An angle-dependent inverse-square term in three dimensions

(a) In polar coordinates in three dimensions, let K = −∇² − 2/r + V(θ)/r² with V = 3 − (1/4) cos θ − (1/2) cos²θ (ħ²/2m = 1). Decide whether K is bounded below, and if so enclose its lowest energy E₀.
(b) As in (a), with V = 3 − 2 cos θ − (1/2) cos²θ.
(c) As in (a), with V = 4 − 4 cos θ − (1/2) cos²θ.

Bounds are rounded outwards (lower ones down, upper ones up). Gaps and percentages come from the rounded numbers as printed.

(a) Let Λ be the lowest level of the angular operator H = L² + V. The radial problem has Λ/r², so by Hardy's inequality K is bounded below if Λ > −1/4, and not if Λ < −1/4. The ground state of H has no node, so work among functions of θ alone. The angular Laplacian is Δψ = ψ″ + ψ′ cot θ, with weight sin θ. With c = cos θ ∈ [−1, 1], V = −c²/2 − c/4 + 3.

For real W(θ), integrating ‖ψ′ + Wψ‖² by parts gives H = A†A + U, with A = d/dθ + W and U = V + div W − W², where div W = W′ + W cot θ. As A†A ≥ 0, Λ ≥ inf U, and a number lies under U if the difference can be written with no negative term. With W = (bc + a) sin θ, U = b²c⁴ + 2abc³ + (a² − b² + 3b − 1/2)c² + (−2ab + 2a − 1/4)c − a² − b + 3, and inf U is largest near a = 0.136 and b = 0.165. For W = (13c/80 + 21/160) sin θ,
  div W = 39c²/80 + 21c/80 − 13/80 and W² = −169c⁴/6400 − 273c³/6400 + 47c²/5120 + 273c/6400 + 441/25600
  U = 169c⁴/6400 + 273c³/6400 − 111c²/5120 − 193c/6400 + 72199/25600
  U − 561/200 = (169/6400)(c² + 21c/26 − 7/10)² + (1 − c)(31c/16000 + 143/64000) + 1/10000 ≥ 0
so Λ ≥ 561/200 = 2.805.

Take ψ = 1 + 3c/20 + c²/10, so that ψ′ = (−c/5 − 3/20) sin θ. Averaging over the normalized measure, ⟨cⁿ⁺²⟩/⟨cⁿ⟩ = (n + 1)/(n + 3) and odd moments vanish, so ⟨c²⟩ = 1/3, ⟨c⁴⟩ = 1/5 and ⟨c⁶⟩ = 1/7. Then
  norm = ⟨c⁴/100 + 3c³/100 + 89c²/400 + 3c/10 + 1⟩ = 1/500 + 89/1200 + 1 = 6457/6000
  kinetic = ⟨−c⁴/25 − 3c³/50 + 7c²/400 + 3c/50 + 9/400⟩ = −1/125 + 7/1200 + 9/400 = 61/3000
  potential = ⟨−c⁶/200 − 7c⁵/400 − 71c⁴/800 − 37c³/320 + 37c²/400 + 13c/20 + 3⟩ = −1/1400 − 71/4000 + 37/1200 + 3 = 253039/84000
and Λ ≤ (61/3000 + 253039/84000)/(6457/6000) < 2.818061.

So K is bounded below. Its Friedrichs extension has E₀ = −4/(1 + 2√(Λ + 1/4))², which increases with Λ: E₀ ≥ −4/(1 + 2√(611/200))² > −0.197908 and E₀ ≤ −4/(1 + 2√(554693/180796))² < −0.197252.

So −0.197908 ≤ E₀ ≤ −0.197252, a gap of 0.33% of the binding energy. Numerically (uncertified) E₀ ≈ −0.1972568. On the same scale the lower bound misses it by 0.33%, and the upper by 0.0024%.

(b) With c = cos θ ∈ [−1, 1], V = −c²/2 − 2c + 3.

With W = (bc + a) sin θ, U = b²c⁴ + 2abc³ + (a² − b² + 3b − 1/2)c² + (−2ab + 2a − 2)c − a² − b + 3, and inf U is largest near a = 0.917 and b = −0.0603. For W = (23/25 − 8c/125) sin θ,
  div W = −24c²/125 + 46c/25 + 8/125 and W² = −64c⁴/15625 + 368c³/3125 − 13161c²/15625 − 368c/3125 + 529/625
  U = 64c⁴/15625 − 368c³/3125 + 4697c²/31250 − 132c/3125 + 1386/625
  U − 553/250 = (1 − c)[(52441/875000)(c − 70/229)² + c²(9403/175000 − 64c/15625)] ≥ 0
so Λ ≥ 553/250 = 2.212.

Take ψ = 1 + c + 2c²/5, so that ψ′ = (−4c/5 − 1) sin θ. Averaging over the normalized measure, ⟨cⁿ⁺²⟩/⟨cⁿ⟩ = (n + 1)/(n + 3) and odd moments vanish, so ⟨c²⟩ = 1/3, ⟨c⁴⟩ = 1/5 and ⟨c⁶⟩ = 1/7. Then
  norm = ⟨4c⁴/25 + 4c³/5 + 9c²/5 + 2c + 1⟩ = 4/125 + 3/5 + 1 = 204/125
  kinetic = ⟨−16c⁴/25 − 8c³/5 − 9c²/25 + 8c/5 + 1⟩ = −16/125 − 3/25 + 1 = 94/125
  potential = ⟨−2c⁶/25 − 18c⁵/25 − 101c⁴/50 − 11c³/5 + 9c²/10 + 4c + 3⟩ = −2/175 − 101/250 + 3/10 + 3 = 2524/875
and Λ ≤ (94/125 + 2524/875)/(204/125) = 1591/714 < 2.22830.

So K is bounded below. Its Friedrichs extension has E₀ = −4/(1 + 2√(Λ + 1/4))², which increases with Λ: E₀ ≥ −4/(1 + 2√(1231/500))² > −0.23359 and E₀ ≤ −4/(1 + 2√(3539/1428))² < −0.23242.

So −0.23359 ≤ E₀ ≤ −0.23242, a gap of 0.50% of the binding energy. Numerically (uncertified) E₀ ≈ −0.232558. On the same scale the lower bound misses it by 0.44%, and the upper by 0.059%.

(c) With c = cos θ ∈ [−1, 1], V = −c²/2 − 4c + 4.

With W = (bc + a) sin θ, U = b²c⁴ + 2abc³ + (a² − b² + 3b − 1/2)c² + (−2ab + 2a − 4)c − a² − b + 4, and inf U is largest near a = 1.45 and b = −0.199. For W = (29/20 − c/5) sin θ,
  div W = −3c²/5 + 29c/10 + 1/5 and W² = −c⁴/25 + 29c³/50 − 33c²/16 − 29c/50 + 841/400
  U = c⁴/25 − 29c³/50 + 77c²/80 − 13c/25 + 839/400
  U − 2 = (1 − c)[(2197/4800)(c − 6/13)² + c²(79/960 − c/25)] ≥ 0
so Λ ≥ 2.

Take ψ = 1 + 5c/3 + c², so that ψ′ = (−2c − 5/3) sin θ. Averaging over the normalized measure, ⟨cⁿ⁺²⟩/⟨cⁿ⟩ = (n + 1)/(n + 3) and odd moments vanish, so ⟨c²⟩ = 1/3, ⟨c⁴⟩ = 1/5 and ⟨c⁶⟩ = 1/7. Then
  norm = ⟨c⁴ + 10c³/3 + 43c²/9 + 10c/3 + 1⟩ = 1/5 + 43/27 + 1 = 377/135
  kinetic = ⟨−4c⁴ − 20c³/3 + 11c²/9 + 20c/3 + 25/9⟩ = −4/5 + 11/27 + 25/9 = 322/135
  potential = ⟨−c⁶/2 − 17c⁵/3 − 211c⁴/18 − 67c³/9 + 95c²/18 + 28c/3 + 4⟩ = −1/14 − 211/90 + 95/54 + 4 = 6319/1890
and Λ ≤ (322/135 + 6319/1890)/(377/135) = 10827/5278 < 2.0514.

So K is bounded below. Its Friedrichs extension has E₀ = −4/(1 + 2√(Λ + 1/4))², which increases with Λ: E₀ ≥ −4/(1 + 2√(9/4))² = −1/4 = −0.25 and E₀ ≤ −4/(1 + 2√(24293/10556))² < −0.2457.

So −0.2500 ≤ E₀ ≤ −0.2457, a gap of 1.7% of the binding energy. Numerically (uncertified) E₀ ≈ −0.24724. On the same scale the lower bound misses it by 1.1%, and the upper by 0.62%.